Barta's bound for the Heisenberg model on a wheel of 6 with spokes to alternate sites

For 7 spins 1/2, H = Σ Sᵢ·Sⱼ over 9 bonds: 1–2, 1–6, 1–7, 2–3, 3–4, 3–7, 4–5, 5–6, 5–7. Bound the lowest energy E with total Sᶻ = 1/2, and the step from E to the lowest energy with Sᶻ = 3/2.

Bounds are rounded outwards (lower ones down, upper ones up) unless marked “about”. Errors and the step's range come from the printed bounds.

Rotating the sublattice {1,3,5} by π about z (Marshall) makes every exchange element −1/2, so E ≥ min Hψ/ψ for any ψ > 0 on the 35 configurations with 3 spins down. By Lieb–Mattis the ground state has spin (4 − 3)/2 = 1/2, so E is its energy. If a counts antiparallel bonds, ψ = 1 has Hψ/ψ = 2.25 − a. As a is at most 9 and averages 9×2×3×4/(7×6) = 36/7, −6.75 ≤ E ≤ −2.892.

Take ψ = tᵃ with t = 1.34. Exchanging an antiparallel bond's spins adds −½t^(the change in a) to the diagonal energy. The worst configuration at each a:
a | configurations | down spins of the worst | Hψ/ψ
9 | 1 | {1,3,5} | −2.25 − ½(6t⁻³ + 3t⁻⁴) ≥ −3.963
7 | 3 | {2,4,7} | −1.25 − ½(2t⁻¹ + 2t⁻² + 2t⁻³ + t⁻⁴) ≥ −3.124
6 | 10 | {1,4,7} | −0.75 − ½(2t + 2 + 2t⁻¹) ≥ −3.837
5 | 9 | {1,3,7} | −0.25 − ½(t⁴ + 2t + 2t⁻¹) ≥ −3.949
4 | 9 | {1,2,7} | 0.25 − ½(t³ + t² + t + 1) ≥ −3.021
3 | 3 | {2,3,4} | 0.75 − ½(t⁴ + 2t³) ≥ −3.269
So E ≥ −3.963. Raising t worsens the row a = 5, and lowering it a = 9. Numerically, those values of a hold 15% and 37% of the true state's weight.

For comparison, H is the sum of the stars of 3 bonds around {1,3,5}, with the minima −(3 + 2)/4, so E ≥ −3×1.25 = −3.75.

The eigenvector certifies −3.63558 ≤ E ≤ −3.63557. Barta's and Rayleigh's bounds, each optimized, with parameters counted after symmetry and errors relative to that upper end:
  tᵃ (1 parameter): −3.957 (8.8%) and −3.544 (2.5%)
  a factor per bond and site (4 parameters): −3.762 (3.5%) and −3.607 (0.79%)
  + pairs at distance 2 (5 parameters): −3.751 (3.2%) and −3.619 (0.46%)
  + all pairs (5 parameters): −3.751 (3.2%) and −3.619 (0.46%)
Rayleigh's best t is about 1.414, and at its unrounded value Barta's bound is about −4.4.

With 2 spins down, such functions give [−2.436141, −2.43614]. So by them alone the step lies between −2.436141 + 3.619 = 1.182859 and −2.43614 + 3.751 = 1.31486. That sector's eigenvector certifies [−2.436141, −2.436140], and the two eigenvectors narrow the difference to [1.199429, 1.19944].